²⁷Al in the p1/2–s1/2–d5/2 shell model with a quadrupole force

²⁷Al is modelled as seven protons and eight neutrons outside an inert ¹²C core, in the finite basis of the orbits 0p1/2, 1s1/2 and 0d5/2 at ε = 0, 3.1 and 3.9 MeV. They interact only through the force −0.2 MeV·(r₁r₂/b²)² P₂(cos θ₁₂) between distinct nucleons, for oscillator orbitals of length b. Bound the ground-state energy E, the lowest of 743 levels.

After allowing for any numerical error, bounds are rounded outwards (lower ones down, upper ones up). Gaps come from the printed numbers.

Diagonal elements of the interaction V, in MeV:
p1/2–p1/2, J = 0, 1: 0, 0
p1/2–s1/2, J = 0, 1: 0, 0 (T = 0) and 0, 0 (T = 1)
p1/2–d5/2, J = 2, 3: 0, 0 (T = 0) and 0, 0 (T = 1)
s1/2–s1/2, J = 0, 1: 0, 0
s1/2–d5/2, J = 2, 3: 0.08, −0.40 (T = 0) and −0.08, 0.40 (T = 1)
d5/2–d5/2, J = 0…5: −0.56, −0.37, −0.06, 0.23, 0.28, −0.20
Between J = 0 pairs in p1/2, s1/2, d5/2, V ≈ [0, 0, 0; 0, 0, −0.69; 0, −0.69, −0.56].

Average over all determinants of protons (p1/2)² (s1/2)² (d5/2)³, neutrons (p1/2)² (s1/2)² (d5/2)⁴. Pair counts times means of the unrounded V, isospin 0 then 1, are 7·(−0.200) + 21·0.200 for s1/2–d5/2 and 7·(−0.080) + 14·0.112 for d5/2–d5/2, with a mean of 0 for the other 56 pairs. With Σε = 39.7, this centroid gives E ≤ 43.51.

H is the sum over 105 pairs of V + (ε₁ + ε₂)/14, whose lowest eigenvalues, with their (J, T), are at least −0.508 (0⁺, 1), −0.237 (3⁺, 0), −0.174 (1⁺, 0) and −0.001 (0⁺, 1). So E ≥ 105·(−0.508) ≥ −53.34. By Sasaki's bound one pair state holds at most (15 − 1)/2 = 7 pairs, so filling the multiplets gives E ≥ 21·(−0.508) + 49·(−0.237) + 21·(−0.174) + 14·(−0.001) ≥ −25.95.

Minimizing ⟨H⟩ over two-body density matrices that obey necessary conditions gives a lower bound. Coupled to good angular momentum, the matrix has 30 entries, with ⟨T²⟩ ≥ 3/4. D, Q and G require ⟨O†O⟩ ≥ 0 for O = aa, a†a† and a†a, and T1 and T2 require ⟨O†O + OO†⟩ ≥ 0 for a†a†a† and a†a†a, in blocks labelled by the rank, parity and isospin of O. Where a row's optimum clearly violates a block not yet imposed, one is named.
conditions | blocks, largest size | E ≥ | gap | violated eigenvalue | time
D | 16, 3 | −53.32 | 2690% | G(1⁺, 0): −17 | 10 ms
DQ | 32, 3 | 33.55 | 187% | G(1⁺, 0): −0.95 | 20 ms
DG | 36, 3 | 36.98 | 88% | Q(3⁺, 0): −0.26 | 30 ms
DQG | 52, 3 | 38.59 | 42% | T2(3/2⁺, 1/2): −0.20 | 40 ms
+T1 | 75, 8 | 38.59 | 42% | T2(3/2⁺, 1/2): −0.20 | 80 ms
+T2 | 102, 24 | 39.36 | 20% | – | 0.2 s
From above, Hartree–Fock (0.1 s) gives 40.85 and diagonalization in the better parity sector (377 states, 70 ms) gives 40.04. So 39.36 ≤ E ≤ 40.04 MeV, with the lower bound from the +T2 row, whose own certificate isn't printed. Gaps to that upper bound are shares of 3.47 MeV, the trial state's gain below the centroid.

In the trial state, the DQG certificate's squares make up its gap of 1.45 MeV (G 58%, Q 42%). Of its 20 G blocks, these matter most. Listed, from unrounded values, are the lowest eigenvalue at the DQ optimum, the MeV lost if the block is dropped, and its squares' value in the trial state.
block | eigenvalue | loss | value
(1⁺, 0) | −0.95 | 1.6 | 0.20
(3⁺, 0) | −0.95 | 0.33 | 0.31

The orbits' occupations (uncertified), and the number of pairs in the fullest J = 0 isotriplet, with I the total spin:
optimum | p1/2 | s1/2 | d5/2 | pairs | ⟨I²⟩
DQ | 4.00 | 2.80 | 8.20 | 11.12 | −102.4
DQG | 4.00 | 2.78 | 8.22 | 3.00 | 0.8
+T1 | 4.00 | 2.78 | 8.22 | 3.00 | 0.8
+T2 | 4.00 | 3.07 | 7.93 | 3.00 | 0.2
Hartree–Fock | 4.00 | 3.09 | 7.91 | 3.00 | 16.0
diagonalization | 4.00 | 3.05 | 7.95 | 3.00 | 3.8
The +T2 optimum is still no state, as an odd number of nucleons has ⟨I²⟩ ≥ 3/4.

Neighbouring nuclei, with the same H, have these two lower bounds and upper bound:
nucleus | DQG | +T2, proton number fixed exactly | E ≤
²⁵Al | 27.96 | 29.87 | 30.46
²⁶Al | 32.88 | 34.36 | 35.12
²⁷Al | 38.59 | 39.62 | 40.04
²⁸Al | 45.16 | 46.08 | 46.47
For ²⁷Al itself, fixing the proton number sharpens the result to E ≥ 39.62 MeV. Removing a neutron from ²⁷Al changes E by −5.68 to −4.50 MeV. E(²⁶Al) + E(²⁸Al) − 2E(²⁷Al) is between 0.36 and 2.35, so ²⁷Al lies below its neighbours' mean.